Enclosing the natural occupation numbers of 3-chloropyridine

3-Chloropyridine, C₅H₄ClN, is the planar ring N–CH–C(Cl)–CH–CH–CH, numbered 1 to 6 in that order, with Cl7 on C3. The ring atoms lie on a circle in the yz plane, with z pointing from its centre to N1 and numbers increasing from +z towards +y, and outside bonds are radial. It has N1–C2 = 1.33, C2–C3 = 1.40, C3–C4 = 1.40, C4–C5 = 1.40, C5–C6 = 1.40, C6–N1 = 1.33, C3–Cl7 = 1.74 and C–H = 1.09 Å. Ĥ is the Coulomb Hamiltonian of 8 π electrons (50 more are frozen) in 7 orbitals: π₁² π₂² π₃² π₄² of Hartree–Fock (RHF) in cc-pVDZ, and the 3 virtual π combinations closest to the STO-3G space. Its rounded integrals define a finite-basis problem, not the continuum one. Energies are in mEh, with totals counted from E(RHF) = −705.631 Eh. The Fock levels are π₁ −569 (21% on C3), π₂ −493 (65% on Cl7), π₃ −388 (35% on C4), π₄ −347 (24% each on C3 and C6), π₅ 196 (35% on C4), π₆ 207 (32% on C2) and π₇ 429 (18% each on C5 and C6). Percentages are uncertified weights of orbitals on atoms and, below, of vectors in excitations i → a of the RHF determinant (only the largest are listed).

ψ is the lowest of 490 ¹A′ states (in Cs), and n₁ ≥ … ≥ n₇ are the eigenvalues of its spin-summed one-electron density matrix. Given sharp floors L under its energy and β under the next level, bound them from the energies E and occupations of trial states φ: Ritz vectors in the Hartree–Fock determinant's Krylov spaces. Bounds are rounded outwards. Widths are taken from the printed bounds; other table entries, intermediate steps and diagnostics use unrounded values.

As an exception, sums of occupations come from their rounded bounds. The margin (±) from Weyl's inequality is rounded up.

The second ¹A′ level (39% π₄ → π₅), rounded down, is β = 167. A verified Cholesky factorization of Ĥ − β plus a rank-one term proves that only ψ lies below it (this step needs the whole matrix, and is not timed below). A converged Temple bound gives L ≈ −71.322. By Eckart, the angle between φ and ψ has sin²θ ≤ (E − L)/(β − L). Half of any orbital's occupation is a probability, sin²α, and no measurement separates two states by more than their angle, so α moves by at most θ. By min–max this holds for each n_k.

Krylov 4 lies 0.42090 above L, so θ ≤ arcsin √(0.42090/238.322) ≈ 0.04204. Its n₅ = 0.0840 has α = 0.2064, so ψ's lies between 2 sin²(0.2064 − θ) and 2 sin²(0.2064 + θ), in [0.053, 0.121]. Its n₄ = 1.9200 has α = 1.3695, so ψ's lies between 2 sin²(1.3695 − θ) and 2 sin²(1.3695 + θ), in [1.883, 1.950]. Weyl's inequality with the trace distance gives only n₅ = 0.0840 ± 0.0841, which does not even prove it positive. The last column divides by the uncertified true n₅ = 0.0850.
φ | dimension | ms to find φ | E − L | θ ≤ | true θ (uncertified) | n₄ of φ | of ψ | n₅ of φ | of ψ | width/n₅
RHF | 1 | <0.1 | 71.3 | 0.579 | 0.32 | 2 | [1.401, 2] | 0 | [0, 0.599] | 7.0
Krylov 2 | 2 | 0.7 | 11.0 | 0.217 | 0.13 | 1.9520 | [1.735, 2] | 0.0508 | [0, 0.271] | 3.2
Krylov 4 | 4 | 1 | 0.421 | 0.0421 | 0.022 | 1.9200 | [1.883, 1.950] | 0.0840 | [0.053, 0.121] | 0.80
Krylov 6 | 6 | 2 | 0.0148 | 0.00788 | 0.0052 | 1.9178 | [1.911, 1.924] | 0.0852 | [0.078, 0.092] | 0.16
Krylov 8 | 8 | 2 | 0.00183 | 0.00278 | 0.0017 | 1.9179 | [1.9156, 1.9201] | 0.0849 | [0.0826, 0.0872] | 0.054

With Krylov 8's θ ≤ 0.00278:
occupation | φ's natural orbital | in φ | α | in ψ
n₁ | 70% π₂ | 1.9997 | 1.5587 | [1.99955, 1.99983]
n₂ | 80% π₁ | 1.9637 | 1.4356 | [1.9621, 1.9652]
n₃ | 83% π₄ | 1.9188 | 1.3679 | [1.9165, 1.9210]
n₄ | 80% π₃ | 1.9179 | 1.3667 | [1.9156, 1.9201]
n₅ | 97% π₅ | 0.0849 | 0.2075 | [0.0826, 0.0872]
n₆ | 97% π₆ | 0.0808 | 0.2024 | [0.0786, 0.0831]
n₇ | 100% π₇ | 0.0342 | 0.1312 | [0.0328, 0.0357]

The weak occupations, from n₅ on, add up to [0.194, 0.206], while 8 less the others gives [0.193, 0.207]. Between 0.02 and 1.98, a common rule for choosing active orbitals, lie n₂ to n₇, and provably no others. Lowering L by 0.1 would widen n₅ to [0.069, 0.103], by 1 to [0.040, 0.145] and by 10 to [0, 0.318].